Raising a lower bound a few operators at a time: one N–H σ bond and one N–N π bond of hydrazoic acid with its N2–N1–H angle at 95°

Hydrazoic acid (HN₃, SMILES N=[N+]=[N-], with its heavy atoms numbered from the left), with its N2–N1–H angle set to 95°. Bond lengths in Å: N2–N3 1.12; N1–H 1.00. We keep 4 electrons in 6 localized RHF/6-31G orbitals, and freeze the other 18. Filled in the mean field: 1 = σ(N1–H), 2 = π(N2–N3). Empty: 3 = π*(N2–N3), 4 = σ*(N1–H), 5 = outer p(N2) − s(H), 6 = outer p(N2) + s(H). Outer orbitals lie beyond the valence shells.

Let a_p and b_p remove an up and a down electron from orbital p, and E_pq = a_p†a_q + b_p†b_q. Then H = Σ h_pq E_pq + ½ Σ (pq|rs) (E_pq E_rs − δ_qr E_ps) is defined by these rounded integrals, with h_pq = h_qp and (pq|rs) = (qp|rs) = (rs|pq). Any others are set to zero. That can drop small repulsion integrals. With that and the rounding, this H is only a model of the active space. Energies are in millihartree.
h11 = −2167, h22 = −1840, h33 = −1328, h44 = −1182, h55 = −643, h66 = −501, h12 = 126, h13 = −31, h14 = −86, h15 = −86, h16 = 59, h23 = −177, h24 = 14, h25 = 75, h26 = 94, h34 = 30, h35 = −7, h36 = 73, h45 = −120, h46 = 40, h56 = −47
(11|11) = 736, (11|22) = 297, (11|33) = 305, (11|44) = 665, (11|55) = 423, (11|66) = 390, (22|22) = 575, (22|33) = 553, (22|44) = 277, (22|55) = 361, (22|66) = 343, (33|33) = 575, (33|44) = 284, (33|55) = 338, (33|66) = 327, (44|44) = 655, (44|55) = 418, (44|66) = 389, (55|55) = 412, (55|66) = 356, (66|66) = 348
(13|13) = 25, (14|14) = 170, (15|15) = 42, (16|16) = 31, (23|23) = 165, (25|25) = 37, (26|26) = 35, (35|35) = 32, (36|36) = 33, (45|45) = 52, (46|46) = 52, (56|56) = 102
(11|12) = −22, (11|13) = 82, (11|14) = 35, (11|15) = 86, (11|16) = −42, (11|23) = 62, (11|34) = 24, (11|45) = −105, (11|46) = 122, (11|56) = −84, (22|13) = −41, (22|14) = 27, (22|23) = 47, (22|25) = −67, (22|26) = −67, (22|35) = −42, (22|36) = −44, (22|46) = 22, (22|56) = 119, (33|13) = −42, (33|14) = 38, (33|25) = −72, (33|26) = −72, (33|35) = −26, (33|36) = −26, (33|45) = −15, (33|46) = 26, (33|56) = 103, (44|12) = −19, (44|13) = 73, (44|15) = 76, (44|16) = −36, (44|23) = 59, (44|24) = −15, (44|34) = 19, (44|45) = −97, (44|46) = 108, (44|56) = −94, (55|13) = 16, (55|14) = −51, (55|15) = 41, (55|16) = −33, (55|23) = 73, (55|26) = −24, (55|35) = −16, (55|36) = −32, (55|45) = −36, (55|46) = 50, (66|14) = −23, (66|15) = 30, (66|16) = −19, (66|23) = 64, (66|25) = −20, (66|26) = −22, (66|35) = −21, (66|36) = −27, (66|45) = −33, (66|46) = 32
(12|23) = −30, (13|15) = 15, (13|23) = 18, (13|45) = −17, (13|46) = 19, (13|56) = −30, (14|15) = −40, (14|16) = 46, (14|34) = 32, (14|45) = 19, (14|56) = 54, (15|16) = −30, (15|45) = −41, (15|46) = 33, (15|56) = −32, (16|45) = 28, (16|46) = −23, (16|56) = 18, (23|25) = −23, (23|26) = −25, (23|35) = −57, (23|36) = −58, (23|56) = 26, (25|26) = 34, (25|35) = 24, (25|36) = 22, (25|56) = −23, (26|35) = 23, (26|36) = 22, (26|56) = −20, (35|36) = 29, (35|56) = −26, (36|56) = −19, (45|46) = −44, (45|56) = 26, (46|56) = −16

E₀ is the lowest energy of this finite-basis H for 4 electrons with total spin 0. ⟨H⟩ is linear in the moments γ_pq = ⟨E_pq⟩ and Γ(pq|rs) = ⟨E_pq E_rs⟩ − δ_qr γ_ps, the spin-free one- and two-electron reduced density matrices (RDMs). As H is real, we can take the state to be real, with γ_pq = γ_qp and Γ(pq|rs) = Γ(rs|pq) = Γ(qp|sr). Minimizing ⟨H⟩ over all values of the moments that meet a chosen set of necessary conditions is a semidefinite program, and gives a lower bound (the variational 2-RDM method, or bootstrap).

Our operators are the excitations E_pq, the triplet excitations M_pq = √6 b_p†a_q, the singlet pairs S_pq = b_q a_p + b_p a_q, the triplet pairs T_pq = √6 a_q a_p, the hole pairs S† and T†, and c_p = √2 a_p and c†. The square roots only clear fractions. Averaging a state over all directions of its spin leaves γ and Γ unchanged, so we always do so, for trial states too. Then γ and Γ determine the averages of our operators' products. Normal ordering gives
⟨E_pq†E_rs⟩ = δ_pr γ_qs + Γ(qp|rs)
⟨M_pq†M_rs⟩ = 3δ_pr γ_qs − Γ(qp|rs) − 2Γ(qs|rp)
⟨S_pq†S_rs⟩ = Γ(pr|qs) + Γ(ps|qr)
⟨T_pq†T_rs⟩ = Γ(pr|qs) − Γ(ps|qr)
For holes, add 2δ_pq w_rs + 2δ_rs w_pq − δ_ps w_rq − δ_rq w_ps to each Γ(pq|rs), where w = δ − γ.

The N-representability conditions that we impose are:
- Sum rules, two for the number of electrons and one for the total spin: Σ γ_pp = 4, Σ_r Γ(pq|rr) = 3γ_pq and Σ_r Γ(pr|rq) = 0.
- Box bounds: 0 ≤ γ_pp ≤ 2, 0 ≤ Γ(pp|qq) ≤ 4, and any other γ is within ±1 and Γ within ±2.
- ⟨A†A⟩ ≥ 0 for each single operator A above.
- The square O†O has ⟨O†O⟩ ≥ 0 for every real combination O of the operators in a chosen basis, so that their moment matrix ⟨A†B⟩ is positive semidefinite. It has a block for each type of operator, and the constant 1 counts as type E. Complete blocks give the P (S, T), Q (S†, T†) and G (E, M) conditions.

This H is small enough to diagonalize, so we do that first. To make a trial state, we take the main kets of the exact lowest state, and optimize and round their amplitudes. This trial state, which we don't normalize, gives an upper bound. In its kets, pq creates the singlet pair a_p†b_q† + a_q†b_p†, and pp creates a_p†b_p†.
ψ = 200|11 22⟩ − 33|11 33⟩ − 17|22 44⟩ − 5|11 26⟩ + 5|12 33⟩ + 4|11 36⟩ − 3|11 25⟩ − 3|16 22⟩ − 3|22 33⟩ − 3|22 55⟩ + 3|33 44⟩ − 2|11 24⟩ + 2|11 35⟩ − 2|11 55⟩ − 2|11 56⟩ − 2|11 66⟩ + 2|22 45⟩ − 2|22 46⟩ + 2|22 56⟩ − |22 35⟩
Its energy is U ≈ −5567.144, and its correlation energy, counted from its first ket, is 52. The orbitals hold 1.98, 1.94, 0.06, 0.01, 0.00 and 0.00 electrons, each rounded separately. By the gap we mean U minus the lower bound, and by a gain or loss a rise or fall of the lower bound. We also solve with complete blocks beforehand, and use that bound and E₀ to judge our progress and decide when to stop.

We start with the operators that come nearest to annihilating ψ, those whose ⟨A†A⟩ in ψ is under 0.5 times its average over all states with this number and spin:
Block E: all but the constant, E11, E22, E31, E32, E41, E42, E51, E52, E61 and E62
Block M: all but M31, M32, M41, M42, M51, M52, M61 and M62
Block S: all but S11, S12 and S22
Block S†: S11†, S12†, S13†, S14†, S15†, S16†, S22†, S23†, S24†, S25†, S26†
Block T: all but T12
Block T†: all but T34†, T35†, T36†, T45†, T46† and T56†
Block c: all but c1 and c2
Block c†: c1†, c2†
The bound is then −7601.

At each step we look for single operators or small groups that would rule out the current minimizer, and shortlist them, mainly by cheap estimates that use ψ. We try each candidate by solving again, and keep the one that raises the bound most per operator. Those that we show or work through are picked afterwards: the winner, and a sample that favours large gains and violations. Choices are made before rounding, and ties or very near ties are broken arbitrarily. Gains, losses and computed bounds follow from the rounded gaps, so a very small gain or loss shows as zero. Moments, matrix entries, weights and other diagnostics are each rounded from unrounded values, so they can disagree in the last digits, or show as zero when small. Numbers are computed in floating point unless they are called proved. Proved bounds are rounded outwards, and the windows between them come from the printed numbers, as do percentages. By the minimizer we mean the optimal moments, taken near their analytic centre if they aren't unique.

The dual solution is a certificate: it writes ⟨H⟩ as the bound plus nonnegative terms, such as weighted squares. A term's slack is its value in ψ, so the slacks add up to the gap and show where the bound, or ψ, falls short. In a tight certificate, an operator's square can therefore have a large weight only if the operator nearly annihilates ψ. A certificate's split into squares isn't unique, so squares that we quote in different places can come from different splits.

Step 1. The gap is 2034. We try 29 candidates, and show 12.
Slack in each block or other part of the certificate, leaving out any that rounds to zero: box bounds 1989, single operators 13, E 6, M 9, S 7, S† 7, T 1, T† 1, c 1.
Terms with most slack, taking at most one from each block: 170(2 + Γ(14|14)) has 311; 165(2 + Γ(23|23)) has 277.
(a) The minimizer has Γ(11|23) = 2 (0.00 in ψ; coefficient 124 in ⟨H⟩, counting every term with this moment) and Γ(13|23) = −2 (−0.05 in ψ; coefficient 36 in ⟨H⟩). For A = E13, B = E23, C = E32 and D = E11,
⟨A†A⟩ = γ33 + Γ(13|31) = 0
⟨A†B⟩ = Γ(13|32) = 0, ⟨B†B⟩ = γ33 + Γ(23|32) = 0
⟨A†C⟩ = Γ(13|23) = −2, ⟨B†C⟩ = Γ(23|23) = −2, ⟨C†C⟩ = γ22 + Γ(23|32) = 2
⟨A†D⟩ = γ13 + Γ(11|13) = 2, ⟨B†D⟩ = Γ(11|23) = 2, ⟨C†D⟩ = Γ(11|23) = 2, ⟨D†D⟩ = γ11 + Γ(11|11) = 4
So O = A + B + C − 0.8D has ⟨O†O⟩ = −13, against 3.8 in ψ.
Adding E11 and E32 would constrain Γ(23|23), Γ(23|26), Γ(23|25), Γ(13|23) and 10 more, whose box-bound terms have slack 277 + 98 + 91 + 70 + 125 = 661. They gain 695, and separately they gain 150 and 655.
(b) The minimizer has Γ(13|15) = −2 (−0.01 in ψ; coefficient 30 in ⟨H⟩) and Γ(14|15) = 2 (0.02 in ψ; coefficient −80 in ⟨H⟩). For A = M13, B = M14 and C = M51,
⟨A†A⟩ = 3γ33 − 2Γ(11|33) − Γ(13|31) = 0
⟨A†B⟩ = 3γ34 − 2Γ(11|34) − Γ(13|41) = 0, ⟨B†B⟩ = 3γ44 − 2Γ(11|44) − Γ(14|41) = 0
⟨A†C⟩ = −3Γ(13|15) = 6, ⟨B†C⟩ = −3Γ(14|15) = −6, ⟨C†C⟩ = 3γ11 − 2Γ(11|55) − Γ(15|51) = 6
So O = A − B − C has ⟨O†O⟩ = −18, against 5.8 in ψ.
Adding M51 would constrain Γ(14|15), Γ(15|16), Γ(15|15), Γ(13|15) and 3 more, whose box-bound terms have slack 158 + 119 + 83 + 60 + 26 = 446. It gains 475.
Gains from other candidates: E41 → 722; E51 → 472; M32 → 672; M32, M52 and M62 → 983; S11 → 1079; S12 → 219; S22 → 879; S33† → 436; S56† → 352; S66† → 216.
We keep S11, which takes a singlet pair from σ(N1–H). To see why S44 and S11 go together, note that S44|22 44⟩ = S11|11 22⟩. These kets have amplitudes −17 and 200 in ψ, so they cancel in S44 + 0.085 S11. Its square averages to 0.00010 in ψ, against 0.029 for S44 alone.

Step 2. The gap is 955. We try 29 candidates, and show 11.
Slack by part: box bounds 921, E 4, M 20, S 6, S† 2, T 2.
(a) The minimizer has Γ(25|25) = −2 (−0.02 in ψ; coefficient 37 in ⟨H⟩) and Γ(25|26) = −2 (−0.02 in ψ; coefficient 68 in ⟨H⟩). For A = M25, B = M26 and C = M52,
⟨A†A⟩ = 3γ55 − 2Γ(22|55) − Γ(25|52) = 0.00
⟨A†B⟩ = 3γ56 − 2Γ(22|56) − Γ(25|62) = 0.00, ⟨B†B⟩ = 3γ66 − 2Γ(22|66) − Γ(26|62) = 0.00
⟨A†C⟩ = −3Γ(25|25) = 6, ⟨B†C⟩ = −3Γ(25|26) = 6, ⟨C†C⟩ = 3γ22 − 2Γ(22|55) − Γ(25|52) = 5.94
So O = A + B − C has ⟨O†O⟩ = −18, against 5.6 in ψ.
Adding M52 would constrain Γ(25|26), Γ(23|25), Γ(25|25), γ26 and γ25, whose box-bound terms have slack 135 + 91 + 73 + 51 + 16 = 366. It gains 398.
(b) The minimizer has Γ(25|26) = −2 (−0.02 in ψ; coefficient 68 in ⟨H⟩), Γ(26|26) = −2 (−0.02 in ψ; coefficient 35 in ⟨H⟩), Γ(22|22) = 1.96, Γ(55|66) = 0.00, Γ(56|65) = 0.00, Γ(56|66) = 0.00 and Γ(66|66) = 0.00. For O = S22 + S56 + S66,
⟨O†O⟩ = 2Γ(22|22) + [Γ(55|66) + Γ(56|65)] + 2Γ(66|66) + 4Γ(25|26) + 4Γ(26|26) + 4Γ(56|66) = 3.92 + 0.00 + 0.00 − 8.00 − 8.00 + 0.00 = −12.08, against 3.7 in ψ.
Adding S22 would constrain Γ(23|23), Γ(25|26), Γ(23|26), Γ(23|25) and 2 more, whose box-bound terms have slack 277 + 135 + 98 + 91 + 143 = 744. It gains 863.
(c) The minimizer has Γ(23|26) = 2 (0.04 in ψ; coefficient −50 in ⟨H⟩), γ22 = 1.98, γ66 = 0.00, Γ(22|33) = 0.00, Γ(22|66) = 0.00, Γ(23|32) = 0.00 and Γ(26|62) = 0.00. For O = M26 + 0.6 M32,
⟨O†O⟩ = [3γ66 − 2Γ(22|66) − Γ(26|62)] + 0.36[3γ22 − 2Γ(22|33) − Γ(23|32)] − 3.6Γ(23|26) = 0.00 + 2.14 − 7.20 = −5.06, against 2.0 in ψ.
Adding M32 would constrain Γ(23|23), Γ(23|26), Γ(23|25), Γ(13|23) and 3 more, whose box-bound terms have slack 277 + 98 + 91 + 70 + 79 = 615. It gains 654.
Gains from other candidates: E11 → 106; E11, E32 and E62 → 845; E32 → 643; E52 → 393; M31 → 80; M42 → 106; S12 → 176; S33† → 375.
We keep S22, which takes a singlet pair from π(N2–N3). Note that S33|11 33⟩ = S22|11 22⟩. These kets have amplitudes −33 and 200 in ψ, so they cancel in S33 + 0.17 S22. Its square averages to 0.0059 in ψ, against 0.11 for S33 alone. The new certificate has S22 in the square of S33 + 0.41 S56 + 0.33 S26 + 0.23 S22 + …, with weight 176, and its cross terms with S22 supply all of the coefficient 165 of Γ(23|23) in ⟨H⟩.

In tables, O combines the new operators, and perhaps some already in the basis, so that its square has a negative average at the minimizer.

Step 3. The gap is 92.0. We try 24 candidates, and show 7.
Slack by part: box bounds 70, E 1, M 5, S 13, S† 3.
The off-diagonal moments that lower the minimizer's energy most, relative to ψ, are Γ(13|23) = −2 (−0.05 in ψ; coefficient 36 in ⟨H⟩), Γ(13|22) = 0.39 (0.00 in ψ; coefficient −82 in ⟨H⟩), Γ(14|14) = −0.31 (−0.17 in ψ; coefficient 170 in ⟨H⟩) and γ13 = 0.19 (0.00 in ψ; coefficient −62 in ⟨H⟩).
The minimizer has γ24 = −0.21 (−0.02 in ψ; coefficient 28 in ⟨H⟩) and γ13 = 0.19 (0.00 in ψ; coefficient −62 in ⟨H⟩). For A = T23†, B = T14† and C = T34†,
⟨A†A⟩ = 6 − 3γ22 − 3γ33 + Γ(22|33) − Γ(23|32) = 0.02
⟨A†B⟩ = Γ(12|43) − Γ(13|42) = 0.00, ⟨B†B⟩ = 6 − 3γ11 − 3γ44 + Γ(11|44) − Γ(14|41) = 0.01
⟨A†C⟩ = 3γ24 + Γ(23|34) − Γ(24|33) = −0.64, ⟨B†C⟩ = −3γ13 + Γ(13|44) − Γ(14|43) = −0.56, ⟨C†C⟩ = 6 − 3γ33 − 3γ44 + Γ(33|44) − Γ(34|43) = 5.65
So O = A + 0.9B + 0.2C has ⟨O†O⟩ = −0.20, against 0.23 in ψ.
Adding T34† gains 3.1.
Other candidates:
add | O | ⟨O†O⟩ | in ψ | gain
E32 | E13 + 0.6 E32 | −1.7 | 0.64 | 70.4
M31 | M23 − 0.6 M31 | −5.0 | 2.1 | 63.3
M32 | M13 − 0.6 M32 | −5.1 | 1.9 | 72.1
S12 | S33 + 0.8 S12 | −5.0 | 1.2 | 77.0
S33† | S12† + 0.6 S33† | −3.3 | 1.3 | 77.3
S44† | S11† + 0.2 S44† | −0.084 | 0.057 | 11.3
We keep S33†, which puts a singlet pair into π*(N2–N3). Note that S22†|11 33⟩ = S33†|11 22⟩. These kets have amplitudes −33 and 200 in ψ, so they cancel in S22† + 0.17 S33†. Its square averages to 0.0059 in ψ, against 0.11 for S22† alone. The new certificate has S33† in the square of S22† + 0.36 S12† + 0.21 S11† + 0.2 S33† + …, with weight 127, and its cross terms with S33† supply all of the coefficient 36 of Γ(13|23) in ⟨H⟩.

If a square averages to −v at the minimizer, forcing it up to zero should raise the bound by about kv²/2, where k is its stiffness. A new operator often gains more than that, since it allows other squares too. One extra solve gives the stiffness of every square: 1/k = gᵀ(∇²Φ)⁻¹g, where g is the gradient of that average with respect to the independent moments, and Φ = −μ Σ log det is the interior-point solver's barrier, summed over the blocks and scalar inequalities, at the central path's point with μ = gap/200. These estimates can be a poor guide, so we leave them out at steps where box bounds account for much of the gap, and out of a step's table, or its set of worked examples, if that has an estimate far above the gap.

Step 4. The gap is 14.74. We try 27 candidates, and show 12.
(a) The minimizer has Γ(13|23) = −0.125 (−0.05 in ψ; coefficient 36 in ⟨H⟩), Γ(11|22) = 3.82, Γ(12|21) = −1.88, Γ(12|22) = 0.00, Γ(22|22) = 1.90, Γ(23|23) = −0.314 and Γ(33|33) = 0.054. For O = S33 + 0.2 S22 + 0.13 S12,
⟨O†O⟩ = 2Γ(33|33) + 0.08Γ(22|22) + 0.0169[Γ(11|22) + Γ(12|21)] + 0.8Γ(23|23) + 0.52Γ(13|23) + 0.104Γ(12|22) = 0.108 + 0.152 + 0.033 − 0.251 − 0.065 + 0.000 = −0.023, against 0.018 in ψ.
Adding S12 would give the enlarged matrix the lowest eigenvalue −0.049, whose eigenvector's square has stiffness 87, which suggests a gain of 0.10. It gains 4.89.
(b) The minimizer has Γ(22|24) = −0.13 (−0.02 in ψ; coefficient 0 in ⟨H⟩) and γ24 = −0.13 (−0.02 in ψ; coefficient 28 in ⟨H⟩). For A = E16, B = E24 and C = E22,
⟨A†A⟩ = γ66 + Γ(16|61) = 0.003
⟨A†B⟩ = Γ(16|42) = 0.001, ⟨B†B⟩ = γ44 + Γ(24|42) = 0.014
⟨A†C⟩ = Γ(16|22) = −0.15, ⟨B†C⟩ = γ24 + Γ(22|24) = −0.26, ⟨C†C⟩ = γ22 + Γ(22|22) = 3.83
So O = A + B + 0.1C has ⟨O†O⟩ = −0.025, against 0.023 in ψ.
Adding E22 would give eigenvalue −0.023 and stiffness 3300, so we expect 0.87. It gains 1.63.
(c) The minimizer has Γ(11|11) = 1.939 (1.98 in ψ), Γ(14|14) = −0.25 (−0.17 in ψ; coefficient 170 in ⟨H⟩), γ11 = 1.965, γ44 = 0.04 and Γ(44|44) = 0.03. For O = S11† + 0.1 S44†,
⟨O†O⟩ = [4 − 4γ11 + 2Γ(11|11)] + 0.01[4 − 4γ44 + 2Γ(44|44)] + 0.4Γ(14|14) = 0.018 + 0.039 − 0.100 = −0.043, against 0.0053 in ψ.
Adding S44† would give eigenvalue −0.063 and stiffness 180, so we expect 0.36. It gains 4.77.
Gains from other candidates: the constant → 1.57; M31 and M32 → 3.55; S35† → 0.15; S36† → 0.65; S46† → 0.08; S56† → 0.16; S66† → 0.14; T12 → 1.73; T34† → 0.22.
We keep S12, which takes a singlet pair from σ(N1–H) and π(N2–N3). The new certificate has S12 in the square of S16 + 0.88 S14 + 0.77 S33 + 0.13 S12 + …, with weight 92, and its cross terms with S12 supply all of the coefficient 36 of Γ(13|23) in ⟨H⟩.

Step 5. The gap is 9.85. We try 29 candidates, and show 10.
Slack by part: E 0.3, M 2.8, S 3.8, S† 2.6, T 0.4.
Terms with most slack: the square of S44 + 0.58 S46 − 0.37 S45 + 0.33 S66 + … with weight 260 has 2.1; the square of S11† + 0.59 S13† + 0.34 S15† + 0.28 S22† + … with weight 43 has 1.8.
(a) The minimizer has Γ(13|44) = −0.011 (0.000 in ψ; coefficient 146 in ⟨H⟩) and Γ(11|24) = −0.17 (−0.04 in ψ; coefficient 0 in ⟨H⟩). For A = T14, B = T34 and C = T12,
⟨A†A⟩ = Γ(11|44) − Γ(14|41) = 0.016
⟨A†B⟩ = Γ(13|44) − Γ(14|43) = −0.0165, ⟨B†B⟩ = Γ(33|44) − Γ(34|43) = 0.019
⟨A†C⟩ = Γ(11|24) − Γ(12|41) = −0.25, ⟨B†C⟩ = Γ(13|24) − Γ(14|23) = 0, ⟨C†C⟩ = Γ(11|22) − Γ(12|21) = 5.72
So O = A + 0.6B + 0.04C has ⟨O†O⟩ = −0.0078, against 0.0057 in ψ.
Adding T12 would give eigenvalue −0.012 and stiffness 8.5, so we expect less than 0.01. It gains 0.23.
(b) The minimizer has Γ(11|11) = 1.951 (1.980 in ψ), Γ(14|14) = −0.24 (−0.17 in ψ; coefficient 170 in ⟨H⟩), γ11 = 1.972, γ44 = 0.03 and Γ(44|44) = 0.03. For O = S11† + 0.1 S44†,
⟨O†O⟩ = [4 − 4γ11 + 2Γ(11|11)] + 0.01[4 − 4γ44 + 2Γ(44|44)] + 0.4Γ(14|14) = 0.014 + 0.039 − 0.096 = −0.043, against 0.0053 in ψ.
Adding S44† would give eigenvalue −0.049 and stiffness 2800, so we expect 3.4. It gains 4.89.
(c) The minimizer has Γ(14|14) = −0.24 (−0.17 in ψ; coefficient 170 in ⟨H⟩) and Γ(13|34) = 0.017 (0.000 in ψ; coefficient 0 in ⟨H⟩). For A = M14, B = M33 and C = M41,
⟨A†A⟩ = 3γ44 − 2Γ(11|44) − Γ(14|41) = 0.074
⟨A†B⟩ = −2Γ(13|34) − Γ(14|33) = −0.017, ⟨B†B⟩ = 3γ33 − 3Γ(33|33) = 0.01
⟨A†C⟩ = −3Γ(14|14) = 0.71, ⟨B†C⟩ = −2Γ(13|34) − Γ(14|33) = −0.02, ⟨C†C⟩ = 3γ11 − 2Γ(11|44) − Γ(14|41) = 5.90
So O = A + 0.5B − 0.1C has ⟨O†O⟩ = −0.022, against 0.0035 in ψ.
Adding M41 would give eigenvalue −0.029 and stiffness 110, so we expect 0.05. It gains 1.29.
Gains from other candidates: E11 and E22 → 3.98; M31 → 0.09; M32 → 0.05; S34† → 0.08; S36† → 0.43; S46† → 0.07; T34†, T36† and T46† → 0.00.
We keep S44†, which puts a singlet pair into σ*(N1–H). Note that S11†|22 44⟩ = S44†|11 22⟩. These kets have amplitudes −17 and 200 in ψ, so they cancel in S11† + 0.085 S44†. Its square averages to 0.0044 in ψ, against 0.033 for S11† alone. The new certificate has S44† in the square of S11† + 0.26 S13† + 0.11 S15† + 0.09 S44† + …, with weight 182, and its cross terms with S44† supply 67 of the coefficient 170 of Γ(14|14) in ⟨H⟩.

Step 6. The gap is 4.96. We try 30 candidates, and show 9.
Terms with most slack: the square of S11† + 0.32 S13† − 0.13 S16† + 0.12 S15† + … with weight 167 has 1.0; the square of S46 + 0.79 S44 + 0.77 S14 − 0.63 S45 + … with weight 120 has 0.8.
(a) The minimizer has Γ(44|44) = 0.0166 (0.0143 in ψ) and γ24 = −0.054 (−0.019 in ψ; coefficient 28 in ⟨H⟩). For A = M44, B = M64, C = M43 and D = M42,
⟨A†A⟩ = 3γ44 − 3Γ(44|44) = 0.0057
⟨A†B⟩ = −3Γ(44|46) = −0.0114, ⟨B†B⟩ = 3γ44 − 2Γ(44|66) − Γ(46|64) = 0.052
⟨A†C⟩ = 3γ34 − 3Γ(34|44) = −0.0114, ⟨B†C⟩ = −3Γ(34|64) = 0.000, ⟨C†C⟩ = 3γ33 − 2Γ(33|44) − Γ(34|43) = 0.17
⟨A†D⟩ = 3γ24 − 3Γ(24|44) = −0.163, ⟨B†D⟩ = −3Γ(24|64) = 0.00, ⟨C†D⟩ = 3γ23 − 2Γ(23|44) − Γ(24|43) = 0.00, ⟨D†D⟩ = 3γ22 − 2Γ(22|44) − Γ(24|42) = 5.77
So O = A + 0.2B + 0.1C + 0.03D has ⟨O†O⟩ = −0.0019, against 0.0049 in ψ.
Adding M42 would give eigenvalue −0.0083 and stiffness 150, so we expect 0.01. It gains 0.47.
(b) The minimizer has Γ(11|24) = −0.11 (−0.04 in ψ; coefficient 0 in ⟨H⟩) and Γ(12|41) = 0.06 (0.02 in ψ; coefficient 0 in ⟨H⟩). For A = T14, B = T34 and C = T12,
⟨A†A⟩ = Γ(11|44) − Γ(14|41) = 0.0033
⟨A†B⟩ = Γ(13|44) − Γ(14|43) = −0.0058, ⟨B†B⟩ = Γ(33|44) − Γ(34|43) = 0.014
⟨A†C⟩ = Γ(11|24) − Γ(12|41) = −0.168, ⟨B†C⟩ = Γ(13|24) − Γ(14|23) = 0, ⟨C†C⟩ = Γ(11|22) − Γ(12|21) = 5.76
So O = A + 0.3B + 0.03C has ⟨O†O⟩ = −0.0038, against 0.0024 in ψ.
Adding T12 would give eigenvalue −0.010 and stiffness 35, so we expect less than 0.01. It gains 0.42.
Gains from other candidates: the constant → 0.19; E11 → 0.18; M51 → 0.06; S35† → 0.20; S46† → 0.43; S55† → 0.30; S66† → 0.10.
We keep M42, which moves an electron from π(N2–N3) to σ*(N1–H) and flips its spin. Note that M46|11 26⟩ = M42|11 22⟩. These kets have amplitudes −5 and 200 in ψ, so they cancel in M46 + 0.025 M42. Its square averages to 0.0055 in ψ, against 0.0089 for M46 alone.

Step 7. The gap is 4.49. We try 29 candidates, and show 7.
Slack by part: E 0.31, M 1.12, S 1.51, S† 1.33, T 0.22.
add | lowest eigenvector of the enlarged matrix | eigenvalue −v | eigenvector's square in ψ | k | kv²/2 | gain
E11, E22 | 0.5 E13 − 0.4 E22 + 0.4 E11 − 0.4 E33 + … | −0.0051 | 0.0019 | 36000 | 0.47 | 0.85
M31 | 0.5 M36 + 0.4 M11 − 0.4 M33 + 0.03 M31 + … | −0.0045 | 0.0066 | 1200 | 0.01 | 0.17
M41 | 0.6 M14 + 0.5 M33 − 0.2 M36 − 0.06 M41 + … | −0.0038 | 0.0014 | 5200 | 0.04 | 0.08
S35† | 0.7 S11† − 0.5 S22† + 0.3 S13† + 0.04 S35† + … | −0.0025 | 0.0064 | 47000 | 0.15 | 0.22
S55† | 0.8 S11† + 0.6 S22† − 0.1 S12† + 0.03 S55† + … | −0.0030 | 0.0034 | 45000 | 0.20 | 0.29
S55†, S66† | 0.7 S11† + 0.6 S22† − 0.1 S12† + 0.1 S33† + … | −0.0046 | 0.0040 | 34000 | 0.36 | 0.43
T12 | 0.6 T14 + 0.5 T23 − 0.4 T26 + 0.04 T12 + … | −0.0065 | 0.0026 | 64 | <0.01 | 0.23
We keep E11 and E22. The sum E11 + E44 counts the electrons in σ(N1–H) and σ*(N1–H) together, and that number fluctuates much less than its parts: its variance is 0.0049 in ψ, against 0.034 for E11 alone. The new certificate has E11 in the square of E22 − E11 + 0.98 E56 − 0.82 E44 + …, with weight 43.

Step 8. The gap is 3.64. We try 30 candidates, and show 8.
(a) The minimizer has Γ(13|22) = 0.06 (0.00 in ψ; coefficient −82 in ⟨H⟩) and Γ(12|23) = −0.027 (0.000 in ψ; coefficient −60 in ⟨H⟩). For A = T16, B = T23, C = T13 and D = T12,
⟨A†A⟩ = Γ(11|66) − Γ(16|61) = 0.0074
⟨A†B⟩ = Γ(12|63) − Γ(13|62) = 0.00400, ⟨B†B⟩ = Γ(22|33) − Γ(23|32) = 0.0079
⟨A†C⟩ = Γ(11|36) − Γ(13|61) = −0.0202, ⟨B†C⟩ = Γ(12|33) − Γ(13|32) = −0.0293, ⟨C†C⟩ = Γ(11|33) − Γ(13|31) = 0.160
⟨A†D⟩ = Γ(11|26) − Γ(12|61) = −0.154, ⟨B†D⟩ = Γ(12|23) − Γ(13|22) = −0.086, ⟨C†D⟩ = Γ(11|23) − Γ(12|31) = −0.015, ⟨D†D⟩ = Γ(11|22) − Γ(12|21) = 5.76
So O = A + 0.9B + 0.3C + 0.04D has ⟨O†O⟩ = −0.0022, against 0.0024 in ψ.
Adding T12 would give eigenvalue −0.0034 and stiffness 56, so we expect less than 0.01. It gains 0.09.
(b) The minimizer has Γ(14|33) = −0.023 (0.000 in ψ; coefficient 76 in ⟨H⟩). For A = E14, B = E33 and C = E41,
⟨A†A⟩ = γ44 + Γ(14|41) = 0.0166
⟨A†B⟩ = Γ(14|33) = −0.023, ⟨B†B⟩ = γ33 + Γ(33|33) = 0.12
⟨A†C⟩ = Γ(14|14) = −0.180, ⟨B†C⟩ = Γ(14|33) = −0.02, ⟨C†C⟩ = γ11 + Γ(14|41) = 1.98
So O = A + 0.2B + 0.1C has ⟨O†O⟩ = −0.0048, against 0.0054 in ψ.
Adding E41 would give eigenvalue −0.0066 and stiffness 6300, so we expect 0.14. It gains 0.32.
Gains from other candidates: E32 and E41 → 0.41; M32, M41 and M61 → 0.36; M51 → 0.06; S45† → 0.04; S55† → 0.17; S55† and S66† → 0.26.
We keep E41, which moves an electron from σ(N1–H) to σ*(N1–H).

Step 9. The gap is 3.32. We try 29 candidates, and show 6.
Terms with most slack: the square of S44 − 0.9 S45 + 0.87 S46 + 0.79 S55 + … with weight 81 has 0.5; the square of S11† + 0.39 S13† − 0.18 S22† + 0.12 S23† + … with weight 64 has 0.5.
add | eigenvector | −v | in ψ | k | kv²/2 | gain
E31 | 0.4 E15 + 0.4 E13 + 0.3 E36 + 0.03 E31 + … | −0.0018 | 0.0021 | 1500 | <0.01 | 0.26
E32 | 0.7 E14 − 0.7 E23 − 0.1 E32 + 0.08 E41 + … | −0.010 | 0.0036 | 140 | 0.01 | 0.09
M31 | 0.5 M11 − 0.4 M33 − 0.4 M13 + 0.03 M31 + … | −0.0055 | 0.0065 | 2700 | 0.04 | 0.23
S46† | 0.9 S11† + 0.3 S13† − 0.2 S14† + 0.03 S46† + … | −0.0018 | 0.0046 | 66000 | 0.11 | 0.12
S66† | 0.7 S11† + 0.6 S22† − 0.3 S12† + 0.019 S66† + … | −0.0013 | 0.0044 | 62000 | 0.05 | 0.06
T12 | 0.5 T23 + 0.5 T16 + 0.4 T14 + 0.04 T12 + … | −0.0038 | 0.0026 | 65 | <0.01 | 0.10
We keep E31, which moves an electron from σ(N1–H) to π*(N2–N3).

Step 10. The gap is 3.06. We try 26 candidates, and show 6.
add | eigenvector | −v | in ψ | k | kv²/2 | gain
E32 | 0.7 E23 − 0.6 E14 + 0.2 E16 + 0.1 E32 + … | −0.0070 | 0.0020 | 890 | 0.02 | 0.10
M31 | 0.5 M36 + 0.4 M11 − 0.4 M13 + 0.03 M31 + … | −0.0024 | 0.0040 | 13000 | 0.04 | 0.15
M32 | 0.7 M23 + 0.4 M11 − 0.4 M15 − 0.1 M32 + … | −0.0049 | 0.0035 | 3400 | 0.04 | 0.13
M52 | 0.4 M26 + 0.4 M25 − 0.4 M15 − 0.03 M52 + … | −0.0015 | 0.0017 | 1200 | <0.01 | 0.10
S35†, S36†, S56† | 0.8 S22† − 0.4 S11† − 0.3 S13† + 0.2 S23† + … | −0.0052 | 0.0028 | 19000 | 0.26 | 0.22
S55† | 0.8 S11† + 0.6 S22† − 0.2 S12† + 0.03 S55† + … | −0.0025 | 0.0030 | 49000 | 0.15 | 0.12
We keep M31, which moves an electron from σ(N1–H) to π*(N2–N3) and flips its spin.

Step 11. The gap is 2.913. We try 26 candidates, and show 6.
add | eigenvector | −v | in ψ | k | kv²/2 | gain
E62 | 0.5 E26 + 0.5 E25 − 0.3 E15 + 0.03 E62 + … | −0.00092 | 0.00078 | 47 | <0.001 | 0.097
M32 | 0.7 M23 + 0.4 M11 − 0.3 M44 − 0.1 M32 + … | −0.0039 | 0.0022 | 4000 | 0.030 | 0.098
M32, M41, M52, M62 | 0.5 M14 + 0.5 M23 − 0.4 M26 − 0.3 M25 + … | −0.0069 | 0.0013 | 440 | 0.010 | 0.493
S46†, S55†, S66† | 0.8 S11† + 0.5 S22† − 0.2 S12† − 0.1 S16† + … | −0.0050 | 0.0030 | 28000 | 0.35 | 0.316
S55† | 0.8 S11† + 0.6 S22† − 0.2 S12† + 0.03 S55† + … | −0.0025 | 0.0031 | 49000 | 0.15 | 0.119
T12 | 0.5 T14 + 0.5 T16 − 0.4 T26 + 0.03 T12 + … | −0.0017 | 0.0012 | 8.4 | <0.001 | 0.028
We keep M32, M41, M52 and M62.

Step 12. The gap is 2.420. We try 22 candidates.
Off the diagonal, the energy is lowered most by Γ(13|22) = 0.016 (0.000 in ψ; coefficient −82 in ⟨H⟩), Γ(14|14) = −0.176 (−0.168 in ψ; coefficient 170 in ⟨H⟩), Γ(23|23) = −0.327 (−0.320 in ψ; coefficient 165 in ⟨H⟩) and γ25 = −0.034 (−0.028 in ψ; coefficient 150 in ⟨H⟩).
As a check, we then solve for each operator not yet in block E, with these gains: the constant → 0.000; E32 → 0.106; E42 → 0.093; E51 → 0.076; E52 → 0.012; E61 → 0.105; E62 → 0.029.
And for each not yet in block M: M51 → 0.061; M61 → 0.038.
And for each not yet in block S†: S34† → 0.017; S35† → 0.022; S36† → 0.003; S45† → 0.027; S46† → 0.085; S55† → 0.074; S56† → 0.034; S66† → 0.019.
And for each not yet in block T: T12 → 0.046.
The best of these is also the best of our candidates. We keep E32, which moves an electron from π(N2–N3) to π*(N2–N3).

Step 13. The gap is 2.314. We try 21 candidates, and show 8.
Terms with most slack: the square of E22 − 0.99 E11 − 0.97 E44 + 0.94 E33 + … with weight 73 has 0.5; the square of M33 + 0.86 M55 + 0.73 M22 + 0.73 M66 + … with weight 178 has 0.30; the square of S46 − 0.9 S45 + 0.87 S44 + 0.75 S35 + … with weight 110 has 0.29.
add | eigenvector | −v | in ψ | k | kv²/2 | gain
E42 | 0.4 E22 − 0.4 E11 + 0.3 E33 − 0.024 E42 + … | −0.00041 | 0.0010 | 240000 | 0.020 | 0.055
E51 | 0.8 E15 − 0.3 E14 − 0.2 E25 + 0.024 E51 + … | −0.00080 | 0.00075 | 150000 | 0.048 | 0.072
E51, E61 | 0.7 E15 − 0.5 E14 − 0.3 E16 + 0.2 E13 + … | −0.0013 | 0.00078 | 180000 | 0.15 | 0.235
E61 | 0.7 E14 − 0.3 E15 + 0.3 E16 + 0.02 E61 + … | −0.00059 | 0.0011 | 270000 | 0.047 | 0.105
M51 | 0.6 M15 − 0.4 M16 − 0.3 M25 − 0.023 M51 + … | −0.0015 | 0.0014 | 22000 | 0.025 | 0.052
S34† | 0.9 S11† + 0.3 S23† + 0.2 S14† − 0.014 S34† + … | −0.00031 | 0.0041 | 110000 | 0.005 | 0.013
S46† | S11† + 0.2 S23† + 0.2 S13† + 0.03 S46† + … | −0.0015 | 0.0040 | 73000 | 0.082 | 0.074
T12 | 0.6 T14 − 0.4 T26 + 0.3 T46 + 0.03 T12 + … | −0.0013 | 0.0011 | 29000 | 0.025 | 0.048
We keep E51 and E61.

With 18 operators added, the bound is −5569.223 and the gap is 2.079. We stop here, because little is left to gain in this way.

To judge what completing one block would gain, we can add up kv²/2 over the negative eigenvectors that it would have at the last minimizer:
block | lowest eigenvalue | Σ kv²/2 | gain
E | −0.00087 | 0.044 | 0.111
M | −0.00090 | 0.024 | 0.060
S† | −0.0048 | 0.17 | 0.418
T | −0.0010 | 0.028 | 0.066
T† | 0.0033 | 0 | 0.000
Completing every block, which gives all of P, Q and G, would leave a gap of 1.487. Adding the T1 and T2 conditions as well, ⟨O†O + OO†⟩ ≥ 0 for every cubic O, would leave 1.037.

Call an orbital full if it holds over 1.5 electrons in ψ, empty if under 0.5, and otherwise half-full. This is what the bound loses when a whole class of operators is taken out of the basis, leaving aside the constant and any linear operators:
block | takes electrons from | puts them into | operators | loss
E | full | full | 4 | 1.33
E | empty | full | 8 | 1.28
E | full | empty | 5 | 0.852
E | empty | empty | 16 | 1.52
M | full | full | 4 | 0.212
M | empty | full | 8 | 0.517
M | full | empty | 6 | 1.15
M | empty | empty | 16 | 1.43
S | full, full | – | 3 | 5.11
S | empty, full | – | 8 | 0.633
S | empty, empty | – | 10 | 6.58
S† | – | full, full | 3 | 0.402
S† | – | empty, full | 8 | 0.338
S† | – | empty, empty | 2 | 0.234
T | empty, full | – | 8 | 0.074
T | empty, empty | – | 6 | 0.054
T† | – | full, full | 1 | 0.000
T† | – | empty, full | 8 | 0.000

A cheaper search takes the candidate with the highest score per operator at each step, without trying the others. Let −v be the lowest eigenvalue that the candidate's block would have at the minimizer, and s the average in ψ of that eigenvector's square. To offset the factors √6, we divide the violations in blocks M, T and T† by 3 before comparing them. From the same start, each score picks up to 15 operators, and stops sooner if it finds no candidate that fits. These are its picks, and the gap after each:
By the violation v: S11 → 955; S22 → 92.0; S12 → 14.95; S33† → 9.85; S44† → 4.96; E41 → 4.74; E32 → 4.71; E22 → 4.48; E11 → 3.72; S55† → 3.57; M32 → 3.44; S46† → 3.19; M42 → 2.789; S56† → 2.709; S35† → 2.600.
By the relative violation v/(v + s): S22 → 1155; S11 → 92.0; S12 → 14.95; S33† → 9.85; S44† → 4.96; M41 → 4.89; T12 → 4.37; M32 → 4.31; E32 → 4.25; E41 → 3.94; M51 → 3.78; M61 → 3.44; S36† → 3.26; S55† → 3.04; M31 → 2.809.
By their product v²/(v + s): S11 → 955; S22 → 92.0; S12 → 14.95; S33† → 9.85; S44† → 4.96; E41 → 4.74; E32 → 4.71; E22 → 4.48; E11 → 3.72; M32 and M41 → 3.44; T12 → 3.15; S46† and S55† → 2.811; E31 → 2.695.
The search above left 2.420 after 15 operators.

The sum-of-squares certificate for the conditions that we chose, rounded to rational numbers and verified in exact arithmetic, proves E₀ ≥ −5569.224. These are some of its main squares:
weight | operator | slack
257 | S46 − 0.76 S45 + 0.66 S44 − 0.6 S56 + … | 0.10
235 | E14 − 0.27 E45 − 0.25 E15 − 0.14 E36 + … | 0.13
100 | M26 + 0.72 M25 − 0.36 M23 + 0.19 M22 + … | 0.09
94 | S33 − 0.35 S15 + 0.29 S66 − 0.24 S16 + … | 0.10
62 | E44 − 0.98 E22 + 0.97 E11 − 0.9 E33 + … | 0.29
48 | E23 + 0.22 E56 + 0.2 E66 − 0.17 E12 + … | 0.07
Since S46 takes an electron from the nearly empty outer p(N2) + s(H), it nearly annihilates ψ, and its square averages to only 0.0004 there.

With the trial state, we have proved −5569.224 ≤ E₀ ≤ −5567.144, a window of 2.080, or 4.0% of ψ's correlation energy. Our earlier diagonalization gave E₀ ≈ −5568.180, so the lower bound is off by 1.044 and the upper by 1.036.